Stability against breakup of charges (+4, +3, −3, −3) of masses (2, 2, 1, 1) in a plane

Four point charges move in a continuous plane, with H = Σ pᵢ²/2mᵢ + Σᵢ<ⱼ qᵢqⱼ/rᵢⱼ and ħ = 1. Particles 1 to 4 have charges +4, +3, −3, −3 and masses 2, 2, 1, 1. E is the bottom of the spectrum, at zero total momentum, with identical particles symmetric in space. Labels such as 13 name groups of particles. Is there a bound state, and by how much?

All bounds are rounded outwards (lower ones down, upper ones up), with T and the required −V rounded up. Percentages come from the printed numbers and, except the first trial function's, are rounded down.

By the HVZ theorem the continuum starts at the lowest breakup into two fragments. A trial energy proves binding only against lower bounds on those. A fragment with no attraction counts as 0, and a pair with attraction −g/r and ν = 1/mᵢ + 1/mⱼ has −2g²/ν. Triples are bounded below by a verified local energy (Barta) or by their pairs. Upper bounds come from Gaussians or from their own breakups. Rounded outwards:
13, 14: g = 12, ν = 1.5, energy −192
23, 24: g = 9, ν = 1.5, energy −108
123, 124: [−192.40, −192.00], not shown to be below its pair 13
134: [−247.14, −245.85], at least 28% below its pair 13
234: [−121.20, −120.37], at least 11% below its pair 23

The breakups, up to symmetry, are:
fragments | their charges | energy
13 + 24 | +1, 0 | −300
134 + 2 | −2, +3 | [−247.14, −245.85]
123 + 4 | +4, −3 | [−192.40, −192.00]
234 + 1 | −3, +4 | [−121.20, −120.37]
12 + 34 | +7, −6 | 0
The lowest is 13 + 24.

A first trial function is exp(−Σ aᵢⱼrᵢⱼ²), with a₁₃ = a₁₄ = 52, a₂₃ = a₂₄ = 17 and the rest zero. Its kinetic energy is Σaν ≈ (2 × 52 × 1.5 + 2 × 17 × 1.5) ≈ 207. Each ⟨1/r⟩ is √(2π/Ω), where Ω is the pair's resistance in a network of conductances aᵢⱼ: Ω₁₂ = 0.03903, Ω₁₃ = Ω₁₄ = 0.01686, Ω₂₃ = Ω₂₄ = 0.03666, Ω₃₄ = 0.02899. The potential energy is 12 × 12.69 − 24 × 19.30 − 18 × 13.09 + 9 × 14.72 ≈ −414. The total, about −207, is 31% short of −300.00.

Sums of such Gaussians, symmetrized and with every aᵢⱼ locally optimized as a random search adds terms, under a growing cap on their widths, give in ball arithmetic the upper bounds U. Margins are relative, and rounded down.
Gaussians | U | margin below −300.00 | seconds
1 | −245 | −18.4% | 0.02
3 | −300 | 0% | 0.08
8 | −325 | 8.33% | 0.3
20 | −332.49 | 10.8% | 1.1
60 | −333.90 | 11.3% | 2.5
200 | −334.02 | 11.3% | 9.3

U first passes −300.00 with eight Gaussians. The system is bound, by at least 34.0. A separate splitting of H into triples gives E ≥ −387.1, so the binding energy is at most 87.1.

In the last trial state (⟨1/r⟩ is rounded so as to raise the energy, and ⟨r⟩ is uncertified):
pairs | qᵢqⱼ | ⟨1/r⟩ | ⟨r⟩ | ⟨r⟩ of the pair alone
12 | +12 | 11.516 | 0.126 | –
13, 14 | −12 | 24.637 | 0.0877 | 0.0625
23, 24 | −9 | 18.416 | 0.107 | 0.0833
34 | +9 | 12.953 | 0.124 | –
Its potential energy is thus V ≤ −668.00, and its kinetic energy is found to be T ≤ 154.64/m₁ + 78.440/m₂ + 108.75/m₃ + 108.75/m₄. For other masses the same state, best dilated, gives E ≤ −V²/(4T). That proves binding if it's below each breakup whose fragments don't have opposite charges, since a 1/r tail binds any that do. For example:
change | T | E ≤ | those breakups ≥ | verdict
m₁ × 0.8 | 353.37 | −315.6 | −285.3 (13 + 24) | bound
m₁ × 1.25 | 318.58 | −350.1 | −313.8 (13 + 24) | bound
m₂ × 0.8 | 343.85 | −324.4 | −291.7 (13 + 24) | bound
m₂ × 1.25 | 326.20 | −341.9 | −307.8 (13 + 24) | bound
m₃ × 0.8 | 361.23 | −308.8 | −284.6 (14 + 23) | bound
m₃ × 1.25 | 312.29 | −357.2 | −329.6 (13 + 24) | bound
m₃ and m₄ × 0.8 | 388.42 | −287.2 | −257.2 (13 + 24) | bound
m₃ and m₄ × 1.25 | 290.54 | −383.9 | −346.2 (13 + 24) | bound
At the original masses it's enough that −V ≥ 633.13 > √(4 × 334.04 × 300.00). The repulsions add up to at most 254.8 and can only raise thresholds, so they could all be 13% stronger.